A perturbation series with a proved remainder for a linear rotor in an axial field

A linear rotor has H = L² + V with V = gP and P = cos²θ, in units of its rotational constant. E₀ is its lowest energy with L_z = 1. Enclose E₀ for every g ≥ 0.

Bounds are rounded outwards (lower ones down, upper ones up). Percentage gaps come from the rounded numbers as printed.

Writing ψ = f(θ) sin θ e^(iϕ) turns H into −∇² + V on f, where ∇²f = f″ + 3f′ cot θ, with weight sin³θ, and V gains the constant 2. Put c = cos θ ∈ [−1, 1].

For W = w(c) sin θ, E₀ lies between the extremes of the local energy of exp(−∫W), U = V + div W − W², where div W = 4cw − (1 − c²)dw/dc. Expand W = gW₁ + g²W₂, and make U constant order by order. At order k, div Wₖ must be a source's mean minus that source, where ⟨cⁿ⁺²⟩/⟨cⁿ⟩ = (n + 1)/(n + 5) and odd moments vanish.

Order 1. The source is P = c², with mean 1/5. So div W₁ = 1/5 − c² and W₁ = −(c/5) sin θ.

Order 2. The source is −W₁² = c⁴/25 − c²/25, with mean 3/875 − 1/125 = −4/875. So div W₂ = −c⁴/25 + c²/25 − 4/875 and W₂ = (4c/875 − c³/175) sin θ.

What remains is U = 2 + g/5 − 4g²/875 + g³A − g⁴W₂², with A = −2W₁W₂ = 2c⁶/875 − 18c⁴/4375 + 8c²/4375. Now
  (4375/2)A + 1/20 = 5c⁶ − 9c⁴ + 4c² + 1/20 = 5c²(c² − 9/10)² + (1/20)(1 − c²) ≥ 0
  27/50 − (4375/2)A = −5c⁶ + 9c⁴ − 4c² + 27/50 = (c² − 3/10)²(6 − 5c²) + c²/20 ≥ 0
and as |cⁿ sin θ| ≤ √(nⁿ/(n + 1)ⁿ⁺¹), |W₂| ≤ (1/875)(15√3/16 + 2) ≤ √(1/55925). So
  2 + g/5 − 4g²/875 − g³/43750 − g⁴/55925 ≤ E₀ ≤ 2 + g/5 − 4g²/875 + 27g³/109375

At three couplings, the last bounds on E₀ and their gap as a share of the second-order term are
g | lower | upper | numerical (uncertified) | size of that term | gap
1 | 2.195387 | 2.195676 | 2.195548 | 0.00457 | 6.3%
4 | 2.7208 | 2.7427 | 2.7341 | 0.0731 | 30%
16 | 2.76 | 5.05 | 4.40 | 1.17 | 196%